Raising a lower bound with T1 and T2 operators, a few at a time: 6 electrons in 5 orbitals of acrylic acid with its C2–C3 bond stretched to 3.85 Å

Acrylic acid (C₃H₄O₂, SMILES C=CC(=O)O, with its heavy atoms numbered from the left), with its C2–C3 bond stretched from 1.48 to 3.85 Å. It lies in the xy plane. Bond lengths in Å: C1–C2 1.32. We keep 6 electrons in 5 localized RHF/6-31G* orbitals, and freeze the other 32. Filled in the mean field: 1 = σ(C2–C3), 2 = p(O4), 3 = πz(C1–C2). Empty: 4 = πz*(C1–C2), 5 = σ*(C2–C3).

Let a_p and b_p remove an up and a down electron from orbital p, and E_pq = a_p†a_q + b_p†b_q. Then H = Σ h_pq E_pq + ½ Σ (pq|rs) (E_pq E_rs − δ_qr E_ps) is defined by these rounded integrals, with h_pq = h_qp and (pq|rs) = (qp|rs) = (rs|pq). Any others are set to zero. That can drop small repulsion integrals, apart from their mean field, which we add to h. With that and the rounding, this H is only a model of the active space. Energies are in millihartree.
h11 = −1787, h22 = −1915, h33 = −1558, h44 = −1271, h55 = −1585, h12 = 101, h15 = 35, h25 = 10, h34 = 102
(11|11) = 434, (11|22) = 267, (11|33) = 214, (11|44) = 219, (11|55) = 350, (22|22) = 651, (22|33) = 127, (22|44) = 128, (22|55) = 258, (33|33) = 462, (33|44) = 468, (33|55) = 318, (44|44) = 501, (44|55) = 331, (55|55) = 400
(12|12) = 20, (13|13) = 5, (14|14) = 6, (15|15) = 149, (25|25) = 56, (34|34) = 138, (35|35) = 10, (45|45) = 13
(11|12) = −22, (11|15) = −96, (11|25) = 23, (11|34) = −39, (22|12) = −58, (22|15) = −60, (22|25) = −125, (22|34) = −12, (33|12) = 38, (33|15) = 104, (33|25) = 58, (33|34) = −5, (44|12) = 40, (44|15) = 111, (44|25) = 61, (44|34) = 2, (55|12) = 14, (55|15) = 36, (55|25) = 41, (55|34) = −72
(12|15) = 44, (12|25) = 21, (12|34) = −12, (13|14) = −5, (13|23) = 2, (13|24) = −2, (13|35) = 6, (13|45) = −7, (14|23) = −2, (14|24) = 3, (14|35) = −6, (14|45) = 8, (15|25) = 33, (15|34) = −36, (23|35) = 3, (23|45) = −3, (24|35) = −3, (24|45) = 4, (25|34) = −19, (35|45) = −9

E₀ is the lowest energy of this finite-basis H for N↑ = 3 up and N↓ = 3 down electrons. Write u_p = a_p†a_p and d_p = b_p†b_p for the occupations. ⟨H⟩ is linear in the moments, the expectation values of normal-ordered products, which make up the reduced density matrices (RDMs). As H is real, we can take the state to be real, so that a product and its adjoint have the same moment. We also average every state over exchanging up and down, so that ⟨d1⟩ = ⟨u1⟩ and so on. Minimizing ⟨H⟩ over all values of the moments that meet a chosen set of necessary conditions is a semidefinite program, and gives a lower bound (the variational 2-RDM method, or bootstrap).

The N-representability conditions that we impose are:
- Sum rules: ⟨(N↑ − 3)X⟩ = ⟨(N↓ − 3)X⟩ = 0, where X is 1, a_p†a_q or b_p†b_q.
- The square O†O has ⟨O†O⟩ ≥ 0 for every real combination O of the operators in a chosen basis, so that their moment matrix ⟨A†B⟩ is positive semidefinite. It has a block for each way of changing N↑ and N↓, up to exchanging them: a†a (with b†b and 1), a†b, aa, ba, a†a†, a†b†, a and a†. Complete blocks give the P (pair), Q (hole pair) and G (particle–hole) conditions.

For a cubic operator O, the three-body terms cancel in the anticommutator {O†, O} = O†O + OO†, which we take as its square. So ⟨{O†, O}⟩ ≥ 0 is one more condition on the same moments (Erdahl). Cubic operators in the basis get blocks of their own, with entries ⟨{A†, B}⟩. The blocks are a†aa (with b†ba) and b†aa, which if complete give the T2 condition, and aaa and baa, which give T1. As in the T2′ condition, block a†aa can also take linear operators L′ and L″, through ⟨(O + L′)†(O + L′) + (O + L″)(O + L″)†⟩ ≥ 0. We still write this as ⟨{O†, O}⟩, counting L′ and L″ among O's terms and marking them, as in a1′ and a1″.

This H is small enough to diagonalize, so we do that first. To make a trial state, we take the main kets of the exact lowest state, and optimize and round their amplitudes. This trial state, which we don't normalize, gives an upper bound. In its kets, pq creates the singlet pair a_p†b_q† + a_q†b_p†, and pp creates a_p†b_p†.
ψ = 500|11 22 33⟩ − 128|22 33 55⟩ − 101|11 22 44⟩ + 47|12 33 55⟩ + 34|15 22 33⟩ − 33|11 33 55⟩ + 27|22 44 55⟩ − 14|13 22 45⟩ + 11|11 25 33⟩ − 10|12 44 55⟩ + 7|11 22 34⟩ − 7|11 23 45⟩ − 7|22 34 55⟩ + 6|11 44 55⟩ − 6|15 22 44⟩ − 5|11 22 55⟩ + 5|15 22 34⟩ + 4|11 25 34⟩ − 3|11 34 55⟩ + 2|12 34 55⟩
Its energy is U ≈ −6671.551, and its correlation energy, counted from its first ket, is 81. The orbitals hold 1.85, 1.97, 1.92, 0.08 and 0.17 electrons, each rounded separately. By the gap we mean U minus the lower bound, and by a gain or loss a rise or fall of the lower bound. We also use E₀ to judge our progress and decide when to stop.

We start with every linear and quadratic operator in the basis. The bound is then −6673.851.

At each step we look for single operators or small groups that would rule out the current minimizer, and shortlist them, mainly by cheap estimates that use ψ. We try each candidate by solving again, and keep the one that raises the bound most per operator. Those that we show or work through are picked afterwards: the winner, and a sample that favours large gains and violations. Choices are made before rounding, and ties or very near ties are broken arbitrarily. Gains, losses and computed bounds follow from the rounded gaps, so a very small gain or loss shows as zero. Moments, matrix entries, weights and other diagnostics are each rounded from unrounded values, so they can disagree in the last digits, or show as zero when small. Numbers are computed in floating point unless they are called proved. Proved bounds are rounded outwards, and the windows between them come from the printed numbers, as do percentages. By the minimizer we mean the optimal moments, taken near their analytic centre if they aren't unique.

In tables, O combines the new operators, and perhaps some already in the basis, so that its square has a negative average at the minimizer.

Steps 1 and 2, showing only what we keep:
step | gap | add | O | ⟨{O†, O}⟩ | in ψ | gain
1 | 2.300 | b3a4a1, b1a4a3, b5a4a3, b3a5a3 | b3a4a1 + b1a4a3 + 0.6 b5a4a3 − 0.4 b3a5a3 | −0.011 | 0.0033 | 0.607
2 | 1.693 | b4a5a3 | b1a4a3 + 0.7 b4a5a3 − 0.2 b3a5a3 | −0.0028 | 0.0014 | 0.177

If a square averages to −v at the minimizer, forcing it up to zero should raise the bound by about kv²/2, where k is its stiffness. A new operator often gains more than that, since it allows other squares too. One extra solve gives the stiffness of every square: 1/k = gᵀ(∇²Φ)⁻¹g, where g is the gradient of that average with respect to the independent moments, and Φ = −μ Σ log det is the interior-point solver's barrier, summed over the blocks and scalar inequalities, at the central path's point with μ = gap/200.

Step 3. The gap is 1.516. We try 25 candidates, and show 8.
The off-diagonal moments that lower the minimizer's energy most, relative to ψ, are ⟨a1†b3†b4a5⟩ = 0.044 (0.034 in ψ; coefficient −144 in ⟨H⟩, counting every term with this moment), ⟨a1†a3†a5a4⟩ = −0.017 (−0.008 in ψ; coefficient 120 in ⟨H⟩), ⟨u4a1†a5⟩ = −0.0008 (0.0011 in ψ; coefficient 412 in ⟨H⟩) and ⟨d2a2†a5⟩ = 0.0151 (0.0136 in ψ; coefficient −500 in ⟨H⟩).
add | lowest eigenvector of the enlarged matrix | eigenvalue −v | eigenvector's square in ψ | k | kv²/2 | gain
b4†a4a3, b5†a4a1, b5†a4a2 | b4†a4a3 + 0.1 b5†a4a1 + 0.08 b5†a4a2 | −0.0011 | 0.00010 | 170000 | 0.10 | 0.128
b3a3a1 | 0.9 b5a4a3 − 0.3 b1a4a3 + 0.3 b3a4a1 + 0.018 b3a3a1 + … | −0.00013 | 0.00045 | 89000 | 0.001 | 0.004
b4a4a1 | 0.7 b5a4a3 + 0.6 b4a5a3 − 0.2 b4a4a1 − 0.07 b3a4a1 + … | −0.0014 | 0.00076 | 25000 | 0.025 | 0.081
b4a4a1, b4a4a2 | 0.7 b4a5a3 + 0.7 b5a4a3 − 0.2 b4a4a1 − 0.1 b4a4a2 + … | −0.0021 | 0.00039 | 26000 | 0.057 | 0.192
b1a5a1 | 0.8 b1a4a3 + 0.4 b3a4a1 + 0.3 b1a5a1 + 0.2 b4a5a3 + … | −0.00031 | 0.00081 | 250000 | 0.012 | 0.028
b3a3a2 | 0.8 b3a4a1 + 0.5 b5a4a3 + 0.3 b4a5a3 + 0.017 b3a3a2 + … | −0.00023 | 0.00067 | 380000 | 0.010 | 0.030
b4a3a2 | 0.7 b3a4a1 + 0.5 b4a3a2 + 0.4 b4a5a3 + 0.3 b5a4a3 + … | −0.00058 | 0.00052 | 260000 | 0.044 | 0.095
b3a5a4 | 0.8 b3a5a4 + 0.4 b1a4a3 − 0.4 b3a4a1 − 0.3 b4a5a3 + … | −0.00058 | 0.00015 | 48000 | 0.008 | 0.032
We keep b4a4a1 and b4a4a2.

The dual solution is a certificate: it writes ⟨H⟩ as the bound plus nonnegative terms, such as weighted squares. A term's slack is its value in ψ, so the slacks add up to the gap and show where the bound, or ψ, falls short. In a tight certificate, an operator's square can therefore have a large weight only if the operator nearly annihilates ψ. A certificate's split into squares isn't unique, so squares that we quote in different places can come from different splits.

Step 4. The gap is 1.324. We try 22 candidates, and show 8.
The minimizer has ⟨u4a1†a5⟩ = −0.0004 (0.0011 in ψ; coefficient 412 in ⟨H⟩) and ⟨u5⟩ = 0.0886 (0.0873 in ψ). For A = b3a5a4, B = b3a4a1 and C = b4a4a1,
⟨{A†, A}⟩ = 1 − ⟨u3⟩ − ⟨u4⟩ − ⟨u5⟩ + ⟨u3d4⟩ + ⟨u3d5⟩ + ⟨u4u5⟩ = 0.0008
⟨{A†, B}⟩ = ⟨a1†a5⟩ − ⟨u4a1†a5⟩ − ⟨d3a1†a5⟩ = 0.0014, ⟨{B†, B}⟩ = 1 − ⟨u1⟩ − ⟨u3⟩ − ⟨u4⟩ + ⟨u1u4⟩ + ⟨u1d3⟩ + ⟨u3d4⟩ = 0.0042
⟨{A†, C}⟩ = −⟨a1†b4†b3a5⟩ = 0.0088, ⟨{B†, C}⟩ = −⟨a3†a4⟩ + ⟨d1a3†a4⟩ + ⟨d4a3†a4⟩ = −0.011, ⟨{C†, C}⟩ = 1 − ⟨u1⟩ − 2⟨u4⟩ + ⟨u1u4⟩ + ⟨u1d4⟩ + ⟨u4d4⟩ = 0.11
So O = A − 0.5B − 0.1C has ⟨{O†, O}⟩ = −0.0013, against 0.00025 in ψ.
Adding b3a5a4 would give the enlarged matrix the lowest eigenvalue −0.0013, whose eigenvector's square has stiffness 67000, which suggests a gain of 0.057. It gains 0.109.
Other candidates:
add | eigenvector | −v | in ψ | k | kv²/2 | gain
b3†a3a1, b5†a4a3 | 0.9 b5†a4a3 − 0.5 b3†a3a1 | −0.00084 | 0.00029 | 140000 | 0.049 | 0.094
b3†a5a4, b5†a4a3 | b5†a4a3 + 0.04 b3†a5a4 | −0.0013 | 0.00063 | 89000 | 0.075 | 0.175
b5†a4a3 | b5†a4a3 | −0.00012 | 0.000087 | 410000 | 0.003 | 0.015
b4a3a1 | 0.8 b4a3a1 + 0.6 b4a5a3 + 0.1 b1a4a3 − 0.1 b3a5a3 + … | −0.0011 | 0.00058 | 49000 | 0.030 | 0.054
b1a5a1 | 0.8 b1a4a3 − 0.4 b4a5a3 + 0.3 b5a4a3 + 0.09 b1a5a1 + … | −0.000041 | 0.00021 | 1400000 | 0.001 | 0.006
b3a3a2 | 0.7 b1a4a3 − 0.6 b4a5a3 − 0.4 b5a4a3 − 0.04 b3a3a2 + … | −0.00012 | 0.00016 | 710000 | 0.005 | 0.017
b4a4a3, b5a5a3 | b4a4a3 − 0.08 b5a5a3 | −0.00053 | 0.00047 | 100000 | 0.014 | 0.017
We keep b3a5a4, which takes three electrons from πz(C1–C2), πz*(C1–C2) and σ*(C2–C3). Since b3a5a4 takes an electron from the nearly empty πz*(C1–C2), and its adjoint puts an electron into the nearly full πz(C1–C2), both nearly annihilate ψ, and its square averages to only 0.0007 there. The new certificate has b3a5a4 in the square of b3a5a4 + 0.94 b4a5a3 − 0.25 b3a4a1 − 0.21 b4a4a1 + …, with weight 87, and its cross terms with b3a5a4 supply 164 of the coefficient 276 of ⟨a3†b4†b3a4⟩ in ⟨H⟩.

Step 5. The gap is 1.215. We try 21 candidates, and show 9.
Terms with most slack, taking at most one from each block: the square of a1†a5 + b1†b5 + 0.59 a2†a5 − 1.42 + … with weight 108 has 0.41; the square of b4a5a3 + 0.52 b1a4a3 + 0.43 b3a5a4 − 0.2 b3a5a3 + … with weight 191 has 0.11.
(a) For A = b1a4a3, B = b3a5a3 and C = b4a5a4,
⟨{A†, A}⟩ = 1 − ⟨u1⟩ − ⟨u3⟩ − ⟨u4⟩ + ⟨u1d3⟩ + ⟨u1d4⟩ + ⟨u3u4⟩ = 0.001826
⟨{A†, B}⟩ = ⟨a1†b4†b5a3⟩ = 0.01461, ⟨{B†, B}⟩ = 1 − 2⟨u3⟩ − ⟨u5⟩ + ⟨u3u5⟩ + ⟨u3d3⟩ + ⟨u3d5⟩ = 0.1204
⟨{A†, C}⟩ = −⟨a1†b3†b5a4⟩ = −0.0315, ⟨{B†, C}⟩ = ⟨a3†b3†b4a4⟩ = −0.192, ⟨{C†, C}⟩ = 1 − 2⟨u4⟩ − ⟨u5⟩ + ⟨u4u5⟩ + ⟨u4d4⟩ + ⟨u4d5⟩ = 0.87
So O = A − 0.1B + 0.015C has ⟨{O†, O}⟩ = −0.000065, against 0.00024 in ψ.
Adding b4a5a4 would give eigenvalue −0.00035 and stiffness 590000, so we expect 0.036. It gains 0.064.
(b) The minimizer has ⟨u3d5⟩ = 0.0851 (0.0818 in ψ). For A = b5†a4a3 and B = b3†a5a4,
⟨{A†, A}⟩ = ⟨u5⟩ + ⟨u3u4⟩ − ⟨u3d5⟩ − ⟨u4d5⟩ = −0.0002
⟨{A†, B}⟩ = ⟨a3†b3†b5a5⟩ = −0.024, ⟨{B†, B}⟩ = ⟨u3⟩ − ⟨u3d4⟩ − ⟨u3d5⟩ + ⟨u4u5⟩ = 0.87
So O = A + 0.03B has ⟨{O†, O}⟩ = −0.00086, against 0.00035 in ψ.
Adding b3†a5a4 and b5†a4a3 would give eigenvalue −0.00085 and stiffness 110000, so we expect 0.040. They gain 0.115, and separately they gain 0.000 and 0.013.
(c) The minimizer has ⟨a3†a4⟩ = 0.020 (0.016 in ψ; coefficient 408 in ⟨H⟩). For A = b3a4a3, B = b4a4a3 and C = b1a5a4,
⟨{A†, A}⟩ = 1 − 2⟨u3⟩ − ⟨u4⟩ + ⟨u3u4⟩ + ⟨u3d3⟩ + ⟨u3d4⟩ = −0.0004
⟨{A†, B}⟩ = −⟨a3†a4⟩ + ⟨d3a3†a4⟩ + ⟨d4a3†a4⟩ = −0.0002, ⟨{B†, B}⟩ = 1 − ⟨u3⟩ − 2⟨u4⟩ + ⟨u3u4⟩ + ⟨u3d4⟩ + ⟨u4d4⟩ = 0.001
⟨{A†, C}⟩ = −⟨a1†b5†b3a3⟩ = −0.0016, ⟨{B†, C}⟩ = −⟨a1†b5†b3a4⟩ = −0.0011, ⟨{C†, C}⟩ = 1 − ⟨u1⟩ − ⟨u4⟩ − ⟨u5⟩ + ⟨u1d4⟩ + ⟨u1d5⟩ + ⟨u4u5⟩ = 0.004
So O = A + 0.4B + 0.4C has ⟨{O†, O}⟩ = −0.0014, against 0.00038 in ψ.
Adding b3a4a3, b4a4a3 and b1a5a4 would give eigenvalue −0.0010 and stiffness 260000, so we expect 0.13. They gain 0.222, and separately they gain 0.034, 0.000 and 0.000.
Gains from other candidates: b5†a4a3 → 0.013; b3a3a1 → 0.056; b4a3a1 → 0.024; b4a3a2 → 0.011; b2a4a3 → 0.035; b3a4a3 and b1a5a4 → 0.127.
We keep b3a4a3, b4a4a3 and b1a5a4. Since b1a5a4 takes an electron from the nearly empty πz*(C1–C2), and its adjoint puts an electron into the nearly full σ(C2–C3), both nearly annihilate ψ, and its square averages to only 0.0049 there. The new certificate has b1a5a4 in the square of b3a4a3 + 0.46 b4a4a3 + 0.13 b1a5a4, with weight 367.

Step 6. The gap is 0.993. We try 32 candidates, and show 7.
Slack in each block or other part of the certificate, leaving out any that rounds to zero: a†a 0.50, a†b 0.03, ba 0.06, a†a† 0.01, a†b† 0.24, baa 0.15.
The minimizer has ⟨a3†a4⟩ = 0.020 (0.016 in ψ; coefficient 408 in ⟨H⟩). For A = b3a4a3, B = b4a4a3 and C = b5a4a1,
⟨{A†, A}⟩ = 1 − 2⟨u3⟩ − ⟨u4⟩ + ⟨u3u4⟩ + ⟨u3d3⟩ + ⟨u3d4⟩ = 0.000106
⟨{A†, B}⟩ = −⟨a3†a4⟩ + ⟨d3a3†a4⟩ + ⟨d4a3†a4⟩ = −0.000098, ⟨{B†, B}⟩ = 1 − ⟨u3⟩ − 2⟨u4⟩ + ⟨u3u4⟩ + ⟨u3d4⟩ + ⟨u4d4⟩ = 0.00031
⟨{A†, C}⟩ = ⟨a1†b5†b3a3⟩ = 0.00046, ⟨{B†, C}⟩ = ⟨a1†b5†b4a3⟩ = 0.00103, ⟨{C†, C}⟩ = 1 − ⟨u1⟩ − ⟨u4⟩ − ⟨u5⟩ + ⟨u1u4⟩ + ⟨u1d5⟩ + ⟨u4d5⟩ = 0.0082
So O = A + 0.7B − 0.15C has ⟨{O†, O}⟩ = −0.000049, against 0.000058 in ψ.
Adding b5a4a1 would give eigenvalue −0.000035 and stiffness 2000000, so we expect 0.001. It gains 0.007.
Other candidates:
add | eigenvector | −v | in ψ | k | kv²/2 | gain
b4†a5a3, b4†a5a4, b5†a4a3 | 0.8 b5†a4a3 − 0.6 b4†a5a4 + 0.08 b4†a5a3 | −0.00079 | 0.00023 | 65000 | 0.020 | 0.021
b3a3a1 | 0.7 b4a5a3 + 0.5 b5a4a3 − 0.3 b3a4a1 + 0.03 b3a3a1 + … | −0.00028 | 0.00020 | 520000 | 0.020 | 0.043
b5a4a1, b5a5a3, b5a5a4 | 0.7 b3a4a3 − 0.6 b1a5a4 + 0.5 b5a4a1 − 0.1 b5a5a3 + … | −0.0011 | 0.00054 | 110000 | 0.067 | 0.071
b3a4a2 | 0.7 b3a5a4 − 0.6 b3a4a1 − 0.3 b3a4a2 − 0.2 b5a4a3 + … | −0.00011 | 0.00012 | 490000 | 0.003 | 0.008
b4a5a4 | 0.7 b4a5a3 + 0.4 b1a4a3 + 0.3 b3a4a1 + 0.03 b4a5a4 + … | −0.00034 | 0.00018 | 590000 | 0.034 | 0.054
b5a5a4 | 0.8 b3a4a3 − 0.6 b1a5a4 − 0.2 b4a4a3 − 0.06 b5a5a4 | −0.00053 | 0.00031 | 250000 | 0.035 | 0.043
We keep b4a5a4, which takes three electrons from πz*(C1–C2) and σ*(C2–C3). The new certificate has b4a5a4 in the square of b1a4a3 + 0.89 b4a5a3 + 0.49 b5a4a3 + 0.023 b4a5a4 + …, with weight 128, and its cross terms with b4a5a4 supply −5.9 of the coefficient −24 of ⟨a1†b3†b5a4⟩ in ⟨H⟩.

Step 7. The gap is 0.939. We try 31 candidates, and show 6.
The minimizer has ⟨a1†b4†b1a4⟩ = −0.0012 (−0.0005 in ψ; coefficient 12 in ⟨H⟩). For A = b4a3a1, B = b1a4a3, C = b3a4a1 and D = b3a5a3,
⟨{A†, A}⟩ = 1 − ⟨u1⟩ − ⟨u3⟩ − ⟨u4⟩ + ⟨u1u3⟩ + ⟨u1d4⟩ + ⟨u3d4⟩ = 0.00114
⟨{A†, B}⟩ = −⟨a1†b4†b1a4⟩ = 0.00118, ⟨{B†, B}⟩ = 1 − ⟨u1⟩ − ⟨u3⟩ − ⟨u4⟩ + ⟨u1d3⟩ + ⟨u1d4⟩ + ⟨u3u4⟩ = 0.00138
⟨{A†, C}⟩ = ⟨a3†b4†b3a4⟩ = 0.00199, ⟨{B†, C}⟩ = ⟨a1†b3†b1a3⟩ = 0.00218, ⟨{C†, C}⟩ = 1 − ⟨u1⟩ − ⟨u3⟩ − ⟨u4⟩ + ⟨u1u4⟩ + ⟨u1d3⟩ + ⟨u3d4⟩ = 0.0043
⟨{A†, D}⟩ = −⟨a1†b4†b3a5⟩ = 0.0054, ⟨{B†, D}⟩ = ⟨a1†b4†b5a3⟩ = 0.0123, ⟨{C†, D}⟩ = ⟨a1†a4†a5a3⟩ = 0.0190, ⟨{D†, D}⟩ = 1 − 2⟨u3⟩ − ⟨u5⟩ + ⟨u3u5⟩ + ⟨u3d3⟩ + ⟨u3d5⟩ = 0.121
So O = A − B − 0.5C + 0.1D has ⟨{O†, O}⟩ = −0.00065, against 0.00078 in ψ.
Adding b4a3a1 would give eigenvalue −0.00043 and stiffness 120000, so we expect 0.011. It gains 0.025.
Other candidates:
add | eigenvector | −v | in ψ | k | kv²/2 | gain
b4†a5a3, b4†a5a4, b5†a4a3 | 0.7 b5†a4a3 − 0.7 b4†a5a4 + 0.08 b4†a5a3 | −0.00085 | 0.00022 | 61000 | 0.022 | 0.020
b3a3a2 | b4a5a3 − 0.2 b4a4a1 − 0.1 b1a4a3 + 0.03 b3a3a2 + … | −0.000055 | 0.00016 | 2200000 | 0.003 | 0.010
b3a4a2 | 0.7 b3a4a1 − 0.4 b3a5a4 + 0.4 b3a4a2 + 0.3 b4a5a3 + … | −0.00023 | 0.00011 | 490000 | 0.013 | 0.025
b2a4a3 | 0.6 b1a4a3 + 0.6 b2a4a3 + 0.4 b5a4a3 + 0.3 b4a5a3 + … | −0.00035 | 0.000088 | 250000 | 0.015 | 0.053
b5a5a4 | 0.7 b3a4a3 − 0.7 b1a5a4 − 0.2 b4a4a3 − 0.06 b5a5a4 | −0.00050 | 0.00036 | 210000 | 0.026 | 0.033
We keep b2a4a3, which takes three electrons from p(O4), πz(C1–C2) and πz*(C1–C2).

Step 8. The gap is 0.886. We try 30 candidates, and show 4.
Gains from some candidates: b4†a4a1 and b5†a4a3 → 0.004; b3a3a1 → 0.035; b4a3a2 → 0.018; b5a5a4 → 0.032.
A larger group can help where its members can't. So when progress is slow, we may also add many of a block's operators at once, and repeatedly drop those that the certificate needs least. Of the groups along the way that are small enough for one step (never over 14) and keep over 15% of the gain that the pruning starts with, we take the one that gains most per operator. Blocks that are hardly violated or lack fewer than four operators are left out. A dash means that the operators added gain too little to be worth pruning, or that pruning left no such group. In block a†aa the pruning starts from only 64 of the missing operators.
block | lowest eigenvalue if complete | missing operators | gain from all | group left by pruning | its gain | per operator
a†aa | −0.0035 | 185 | 0.722 | u1a5, u2a1, u2a5, u3a1, a3†a4a1, u5a1, b1†b5a1, b1†b5a2, d1a5, b1†b5a5, d2a5, b2†b5a5, b3†b4a1, a1′ | 0.103 | 0.0074
b†aa | −0.0016 | 50 | 0.420 | b1†a4a1, b1†a5a3, b1†a5a4, b2†a4a1, b2†a5a3, b2†a5a4, b3†a4a2, b3†a5a3, b4†a3a1, b4†a3a2, b4†a5a3, b4†a5a4, b5†a5a4 | 0.185 | 0.014
baa | −0.0015 | 37 | 0.344 | b3a3a1, b5a5a4 | 0.064 | 0.032
We keep b3a3a1, which takes three electrons from σ(C2–C3) and πz(C1–C2).

Step 9. The gap is 0.851. We try 30 candidates, and show 7.
The minimizer has ⟨u4u5⟩ = 0.0015 (0.0039 in ψ) and ⟨u4⟩ = 0.0430 (0.0422 in ψ). For A = b3a4a3, B = b1a5a4 and C = b5a5a4,
⟨{A†, A}⟩ = 1 − 2⟨u3⟩ − ⟨u4⟩ + ⟨u3u4⟩ + ⟨u3d3⟩ + ⟨u3d4⟩ = 0.00011
⟨{A†, B}⟩ = −⟨a1†b5†b3a3⟩ = −0.00044, ⟨{B†, B}⟩ = 1 − ⟨u1⟩ − ⟨u4⟩ − ⟨u5⟩ + ⟨u1d4⟩ + ⟨u1d5⟩ + ⟨u4u5⟩ = 0.0043
⟨{A†, C}⟩ = −⟨a3†b3†b5a5⟩ = 0.0127, ⟨{B†, C}⟩ = −⟨a1†a5⟩ + ⟨d4a1†a5⟩ + ⟨d5a1†a5⟩ = −0.0600, ⟨{C†, C}⟩ = 1 − ⟨u4⟩ − 2⟨u5⟩ + ⟨u4u5⟩ + ⟨u4d5⟩ + ⟨u5d5⟩ = 0.87
So O = A − 0.8B − 0.07C has ⟨{O†, O}⟩ = −0.00067, against 0.00051 in ψ.
Adding b5a5a4 would give eigenvalue −0.00045 and stiffness 210000, so we expect 0.021. It gains 0.029.
Other candidates:
add | eigenvector | −v | in ψ | k | kv²/2 | gain
b4†a4a1, b5†a4a3 | b5†a4a3 + 0.2 b4†a4a1 | −0.00025 | 0.00012 | 170000 | 0.005 | 0.005
b4a3a1 | 0.7 b1a4a3 − 0.6 b4a3a1 + 0.3 b2a4a3 + 0.3 b3a4a1 + … | −0.00042 | 0.00015 | 82000 | 0.007 | 0.015
b2a4a1 | 0.9 b3a4a3 + 0.4 b4a4a3 + 0.09 b1a5a4 − 0.03 b2a4a1 | −0.000028 | 0.000043 | 9200000 | 0.004 | 0.009
b4a5a1, b2a5a4, b5a5a4 | 0.7 b1a5a4 − 0.5 b3a4a3 + 0.4 b2a5a4 + 0.3 b4a5a1 + … | −0.00082 | 0.00018 | 120000 | 0.040 | 0.057
b3a4a2 | 0.7 b3a4a1 − 0.4 b3a5a4 + 0.3 b3a4a2 − 0.3 b1a4a3 + … | −0.00019 | 0.000057 | 380000 | 0.007 | 0.013
b1a5a3 | 0.9 b3a4a3 + 0.4 b4a4a3 + 0.1 b1a5a4 − 0.04 b1a5a3 | −0.000033 | 0.000043 | 6300000 | 0.003 | 0.008
We keep b5a5a4, which takes three electrons from πz*(C1–C2) and σ*(C2–C3). To see why b1a5a4 and b5a5a4 go together, note that (b1a5a4)†|15 22 33⟩ = −(b5a5a4)†|11 22 33⟩. These kets have amplitudes 34 and 500 in ψ, so they cancel in the adjoint of b1a5a4 + 0.068 b5a5a4. Its square averages to 0.00078 in ψ, against 0.0049 for b1a5a4 alone. The new certificate has b5a5a4 in the square of b3a4a3 − 0.47 b1a5a4 − 0.11 b4a4a3 − 0.04 b5a5a4, with weight 110, and its cross terms with b5a5a4 supply 9.5 of the coefficient 20 of ⟨a3†b3†b5a5⟩ in ⟨H⟩.

Step 10. The gap is 0.822. We try 45 candidates, and show 6.
Terms with most slack: the square of a1†a5 + b1†b5 + 0.57 a2†a5 − 1.43 + … with weight 116 has 0.40; the square of a1†b3† + a3†b1† + 0.39 a2†b3† + 0.39 a3†b2† + … with weight 16 has 0.11.
Gains from some candidates: b4†a5a3, b4†a5a4 and b5†a4a3 → 0.015; b4a3a1 and b4a3a2 → 0.014; b5a4a1 → 0.012; b3a3a2 → 0.015; b4a5a2 → 0.003; b2a5a4 → 0.011.
We again add many operators at once and prune them. In block a†aa the pruning starts from only 64 of the missing operators.
block | lowest eigenvalue if complete | missing operators | gain from all | group left by pruning | its gain | per operator
a†aa | −0.0035 | 185 | 0.658 | a3†a4a1, u5a1, u5a2, b1†b5a1, b1†b5a2, b1†b5a5, d2a1, d2a5, b2†b5a5, b3†b4a1, b5†b4a3, b5†b3a4, b5†b1a5, a5″ | 0.067 | 0.0048
b†aa | −0.0013 | 50 | 0.358 | b1†a4a1, b1†a4a2, b1†a5a3, b1†a5a4, b2†a4a1, b2†a5a3, b2†a5a4, b5†a5a4 | 0.126 | 0.016
baa | −0.0012 | 35 | 0.280 | b5a4a1, b3a3a2, b3a4a2, b5a5a3, b2a5a4 | 0.139 | 0.028
We keep b5a4a1, b3a3a2, b3a4a2, b5a5a3 and b2a5a4.

Step 11. The gap is 0.683. We try 41 candidates, and show 10.
Slack by part: a†a 0.30, a†b 0.01, ba 0.02, a†b† 0.17, baa 0.18.
(a) The minimizer has ⟨u4⟩ = 0.0429 (0.0422 in ψ) and ⟨u4u5⟩ = 0.0017 (0.0039 in ψ). For A = b4a4a3, B = b1a5a4, C = b4a5a1 and D = b5a5a4,
⟨{A†, A}⟩ = 1 − ⟨u3⟩ − 2⟨u4⟩ + ⟨u3u4⟩ + ⟨u3d4⟩ + ⟨u4d4⟩ = 0.00014
⟨{A†, B}⟩ = −⟨a1†b5†b3a4⟩ = −0.00011, ⟨{B†, B}⟩ = 1 − ⟨u1⟩ − ⟨u4⟩ − ⟨u5⟩ + ⟨u1d4⟩ + ⟨u1d5⟩ + ⟨u4u5⟩ = 0.00454
⟨{A†, C}⟩ = ⟨a1†a5†a4a3⟩ = 0.00083, ⟨{B†, C}⟩ = ⟨a1†b4†b1a4⟩ = −0.00102, ⟨{C†, C}⟩ = 1 − ⟨u1⟩ − ⟨u4⟩ − ⟨u5⟩ + ⟨u1u5⟩ + ⟨u1d4⟩ + ⟨u4d5⟩ = 0.0024
⟨{A†, D}⟩ = −⟨a3†b4†b5a5⟩ = −0.0004, ⟨{B†, D}⟩ = −⟨a1†a5⟩ + ⟨d4a1†a5⟩ + ⟨d5a1†a5⟩ = −0.0600, ⟨{C†, D}⟩ = ⟨a1†b4†b5a4⟩ = 0.0009, ⟨{D†, D}⟩ = 1 − ⟨u4⟩ − 2⟨u5⟩ + ⟨u4u5⟩ + ⟨u4d5⟩ + ⟨u5d5⟩ = 0.87
So O = A − 0.6B − 0.5C − 0.04D has ⟨{O†, O}⟩ = −0.00036, against 0.00057 in ψ.
Adding b4a5a1 would give eigenvalue −0.00038 and stiffness 92000, so we expect 0.007. It gains 0.017.
(b) The minimizer has ⟨u3d5⟩ = 0.0839 (0.0818 in ψ) and ⟨u4u5⟩ = 0.0017 (0.0039 in ψ). For A = b5†a4a3, B = b4†a5a4 and C = b4†a5a3,
⟨{A†, A}⟩ = ⟨u5⟩ + ⟨u3u4⟩ − ⟨u3d5⟩ − ⟨u4d5⟩ = 0.0001
⟨{A†, B}⟩ = ⟨a3†b4†b5a5⟩ = 0.00038, ⟨{B†, B}⟩ = ⟨u4⟩ + ⟨u4u5⟩ − ⟨u4d4⟩ − ⟨u4d5⟩ = 0.0009
⟨{A†, C}⟩ = −⟨a4†b4†b5a5⟩ = −0.0039, ⟨{B†, C}⟩ = ⟨u5a3†a4⟩ − ⟨d4a3†a4⟩ = 0.0093, ⟨{C†, C}⟩ = ⟨u4⟩ + ⟨u3u5⟩ − ⟨u3d4⟩ − ⟨u4d5⟩ = 0.12
So O = A − 0.8B + 0.1C has ⟨{O†, O}⟩ = −0.0010, against 0.00034 in ψ.
Adding b4†a5a3, b4†a5a4 and b5†a4a3 would give eigenvalue −0.00058 and stiffness 61000, so we expect 0.010. They gain 0.010, though none of them helps alone.
Gains from other candidates: b3†a5a3, b4†a5a3 and b5†a4a3 → 0.009; b4†a5a3 and b5†a4a3 → 0.001; b4†a5a4 and b5†a4a3 → 0.001; b5†a5a1 and b5†a4a3 → 0.001; b1a3a1 → 0.006; b4a3a1 → 0.014; b5a4a2 → 0.016; b4a5a2 → 0.001.
We keep b4a5a1, which takes three electrons from σ(C2–C3), πz*(C1–C2) and σ*(C2–C3). The new certificate has b4a5a1 in the square of b1a5a4 − 0.36 b5a4a1 + 0.32 b2a5a4 + 0.11 b4a5a1 − 0.08 b4a4a3 + …, with weight 229, and its cross terms with b4a5a1 supply all of the coefficient −4 of ⟨a1†a5†a4a3⟩ in ⟨H⟩.

Step 12. The gap is 0.666. We try 41 candidates, and show 6.
add | eigenvector | −v | in ψ | k | kv²/2 | gain
b4†a5a3, b4†a5a4, b5†a4a3 | 0.8 b5†a4a3 − 0.6 b4†a5a4 + 0.07 b4†a5a3 | −0.00053 | 0.00018 | 65000 | 0.009 | 0.012
b1a2a1, b5a5a1, b5a5a2 | 0.6 b5a5a1 − 0.6 b3a4a1 + 0.4 b5a5a2 − 0.3 b3a4a2 + … | −0.00058 | 0.00010 | 71000 | 0.012 | 0.020
b2a2a1, b5a5a1, b5a5a2 | 0.7 b5a5a1 − 0.6 b3a4a1 + 0.3 b5a5a2 − 0.2 b3a4a2 + … | −0.00058 | 0.00011 | 67000 | 0.011 | 0.019
b4a3a1 | 0.5 b4a4a2 − 0.5 b4a3a1 − 0.4 b4a5a3 − 0.3 b1a4a3 + … | −0.000093 | 0.00019 | 700000 | 0.003 | 0.008
b1a4a1 | 0.8 b1a5a4 − 0.4 b3a4a3 − 0.4 b5a4a1 + 0.05 b1a4a1 + … | −0.00010 | 0.00018 | 1100000 | 0.006 | 0.014
b5a4a2 | 0.6 b4a4a3 + 0.6 b1a5a4 − 0.5 b5a4a1 − 0.2 b5a4a2 + … | −0.00011 | 0.00014 | 620000 | 0.004 | 0.013
We keep b1a4a1, which takes three electrons from σ(C2–C3) and πz*(C1–C2).

Step 13. The gap is 0.652. We try 45 candidates, and show 9.
(a) The minimizer has ⟨u4⟩ = 0.0430 (0.0422 in ψ). For A = b4a4a3, B = b5a4a1, C = b5a4a2 and D = b5a5a4,
⟨{A†, A}⟩ = 1 − ⟨u3⟩ − 2⟨u4⟩ + ⟨u3u4⟩ + ⟨u3d4⟩ + ⟨u4d4⟩ = 0.000132
⟨{A†, B}⟩ = ⟨a1†b5†b4a3⟩ = 0.000612, ⟨{B†, B}⟩ = 1 − ⟨u1⟩ − ⟨u4⟩ − ⟨u5⟩ + ⟨u1u4⟩ + ⟨u1d5⟩ + ⟨u4d5⟩ = 0.00765
⟨{A†, C}⟩ = ⟨a2†b5†b4a3⟩ = 0.00044, ⟨{B†, C}⟩ = −⟨a1†a2⟩ + ⟨u4a1†a2⟩ + ⟨d5a1†a2⟩ = 0.00148, ⟨{C†, C}⟩ = 1 − ⟨u2⟩ − ⟨u4⟩ − ⟨u5⟩ + ⟨u2u4⟩ + ⟨u2d5⟩ + ⟨u4d5⟩ = 0.0043
⟨{A†, D}⟩ = −⟨a3†b4†b5a5⟩ = −0.00026, ⟨{B†, D}⟩ = ⟨a1†a5⟩ − ⟨u4a1†a5⟩ − ⟨d5a1†a5⟩ = 0.0609, ⟨{C†, D}⟩ = ⟨a2†a5⟩ − ⟨u4a2†a5⟩ − ⟨d5a2†a5⟩ = 0.0215, ⟨{D†, D}⟩ = 1 − ⟨u4⟩ − 2⟨u5⟩ + ⟨u4u5⟩ + ⟨u4d5⟩ + ⟨u5d5⟩ = 0.87
So O = A − 0.2B − 0.1C + 0.016D has ⟨{O†, O}⟩ = −0.000037, against 0.000085 in ψ.
Adding b5a4a2 would give eigenvalue −0.00011 and stiffness 630000, so we expect 0.004. It gains 0.015.
(b) The minimizer has ⟨u3d5⟩ = 0.0839 (0.0818 in ψ) and ⟨u4u5⟩ = 0.0017 (0.0039 in ψ). For A = b5†a4a3, B = b4†a5a4 and C = b4†a5a3,
⟨{A†, A}⟩ = ⟨u5⟩ + ⟨u3u4⟩ − ⟨u3d5⟩ − ⟨u4d5⟩ = 0.0001
⟨{A†, B}⟩ = ⟨a3†b4†b5a5⟩ = 0.00026, ⟨{B†, B}⟩ = ⟨u4⟩ + ⟨u4u5⟩ − ⟨u4d4⟩ − ⟨u4d5⟩ = 0.0009
⟨{A†, C}⟩ = −⟨a4†b4†b5a5⟩ = −0.0038, ⟨{B†, C}⟩ = ⟨u5a3†a4⟩ − ⟨d4a3†a4⟩ = 0.0094, ⟨{C†, C}⟩ = ⟨u4⟩ + ⟨u3u5⟩ − ⟨u3d4⟩ − ⟨u4d5⟩ = 0.12
So O = A − 0.8B + 0.1C has ⟨{O†, O}⟩ = −0.00080, against 0.00034 in ψ.
Adding b4†a5a3, b4†a5a4 and b5†a4a3 would give eigenvalue −0.00048 and stiffness 68000, so we expect 0.008. They gain 0.011, though none of them helps alone.
Gains from other candidates: b4†a5a3 and b5†a4a3 → 0.002; b2a2a1, b5a5a1 and b5a5a2 → 0.020; b4a3a1 and b4a3a2 → 0.006; b2a3a2 → 0.006; b4a3a2 → 0.003; b1a4a2 → 0.003; b1a5a3 and b2a5a3 → 0.010.
We keep b5a4a2, which takes three electrons from p(O4), πz*(C1–C2) and σ*(C2–C3).

Step 14. The gap is 0.637. We try 39 candidates, and show 10.
add | eigenvector | −v | in ψ | k | kv²/2 | gain
b3†a5a3, b4†a5a3, b5†a4a3 | b5†a4a3 + 0.2 b3†a5a3 + 0.05 b4†a5a3 | −0.00019 | 0.00019 | 410000 | 0.007 | 0.012
b4†a5a3, b4†a5a4, b5†a4a3 | 0.8 b5†a4a3 − 0.6 b4†a5a4 + 0.07 b4†a5a3 | −0.00050 | 0.00018 | 67000 | 0.008 | 0.012
b1a2a1, b5a5a1, b5a5a2 | 0.6 b5a5a1 − 0.6 b3a4a1 + 0.4 b5a5a2 − 0.3 b3a4a2 + … | −0.00054 | 0.00010 | 75000 | 0.011 | 0.020
b1a3a1 | 0.8 b4a4a3 − 0.4 b1a5a4 + 0.3 b3a4a3 + 0.013 b1a3a1 + … | −0.000049 | 0.000073 | 2100000 | 0.003 | 0.009
b4a3a1, b5a5a1, b5a5a2 | 0.6 b3a4a1 − 0.5 b5a5a1 + 0.4 b4a3a1 + 0.3 b3a4a2 + … | −0.00029 | 0.00038 | 49000 | 0.002 | 0.012
b4a3a1, b4a3a2 | 0.7 b4a3a1 − 0.4 b4a5a3 + 0.4 b4a3a2 + 0.2 b1a4a3 + … | −0.00011 | 0.000044 | 270000 | 0.002 | 0.005
b2a4a1 | 0.9 b3a4a3 − 0.3 b1a5a4 + 0.2 b5a4a1 − 0.02 b2a4a1 + … | −0.000016 | 0.000044 | 3000000 | <0.001 | 0.003
b5a5a1 | 0.7 b4a4a2 − 0.4 b3a4a1 − 0.3 b4a4a1 + 0.06 b5a5a1 + … | −0.000032 | 0.00044 | 2100000 | 0.001 | 0.004
b5a5a1, b5a5a2 | 0.8 b3a4a1 − 0.4 b5a5a1 + 0.3 b3a4a2 − 0.2 b3a5a4 + … | −0.00023 | 0.00023 | 100000 | 0.003 | 0.009
b2a3a2 | 0.7 b1a5a4 − 0.6 b4a4a3 − 0.3 b5a4a1 − 0.004 b2a3a2 + … | −0.000013 | 0.00018 | 6600000 | 0.001 | 0.003
We keep b1a3a1, which takes three electrons from σ(C2–C3) and πz(C1–C2).

At steps 11 and 14 we also tried adding many operators at once and pruning them, but got no better small group. With 24 operators added, the bound is −6672.179 and the gap is 0.628. We stop here, after trying two more steps and undoing them, because they gain little per operator. The first one's best candidate, b2a2a1, b5a5a1 and b5a5a2, would gain 0.019, which is only 0.0063 per operator. Adding many operators at once and pruning them gives no better small group.

To judge what completing one block would gain, we can add up kv²/2 over the negative eigenvectors that it would have at the last minimizer:
block | lowest eigenvalue | Σ kv²/2 | gain
a†aa | −0.0031 | 1.1 | 0.464
b†aa | −0.00085 | 0.12 | 0.166
aaa | 0 | 0 | 0.000
baa | −0.00079 | 0.038 | 0.086
Completing every cubic block would leave a gap of 0.163.

To see which of the first 13 choices still matter, we take each out of the final basis in turn:
operators | gain when added | loss if removed now
b3a4a1, b1a4a3, b5a4a3, b3a5a3 | 0.607 | 0.510
b4a5a3 | 0.177 | 0.105
b4a4a1, b4a4a2 | 0.192 | 0.176
b3a5a4 | 0.109 | 0.083
b3a4a3, b4a4a3, b1a5a4 | 0.222 | 0.403
b4a5a4 | 0.054 | 0.046
b2a4a3 | 0.053 | 0.051
b3a3a1 | 0.035 | 0.082
b5a5a4 | 0.029 | 0.161
b5a4a1, b3a3a2, b3a4a2, b5a5a3, b2a5a4 | 0.139 | 0.175
b4a5a1 | 0.017 | 0.016
b1a4a1 | 0.014 | 0.017
b5a4a2 | 0.015 | 0.017

The sum-of-squares certificate for the conditions that we chose, rounded to rational numbers and verified in exact arithmetic, proves E₀ ≥ −6672.180. These are some of its main squares:
weight | operator | slack
443 | a1†b1† − 0.26 a1†b5† − 0.26 a5†b1† + 0.23 a5†b5† + … | 0.02
77 | a1†a5 + 0.91 u3 + 0.81 u4 − 1.6 + … | 0.09
229 | b1a5a4 − 0.47 b5a4a1 + 0.31 b2a5a4 − 0.16 b5a4a2 + … | 0.04
180 | b4a5a3 + 0.64 b3a4a1 − 0.58 b4a4a2 + 0.34 b3a5a4 + … | 0.03
104 | b3a5a4 − 0.52 b3a4a1 − 0.37 b4a4a2 − 0.26 b5a4a3 + … | 0.01
40 | b4a4a2 + 0.45 b3a4a1 − 0.36 b4a4a1 + 0.26 b3a4a2 + … | 0.03
Note that u3|11 22 33⟩ = |11 22 33⟩. So this ket of ψ is annihilated by u3 − 1. Its square averages to 0.042 in ψ, against 1.0 for u3 alone.

With the trial state, we have proved −6672.180 ≤ E₀ ≤ −6671.551, a window of 0.629, or 0.78% of ψ's correlation energy. Our earlier diagonalization gave E₀ ≈ −6671.603, so the lower bound is off by 0.577 and the upper by 0.052.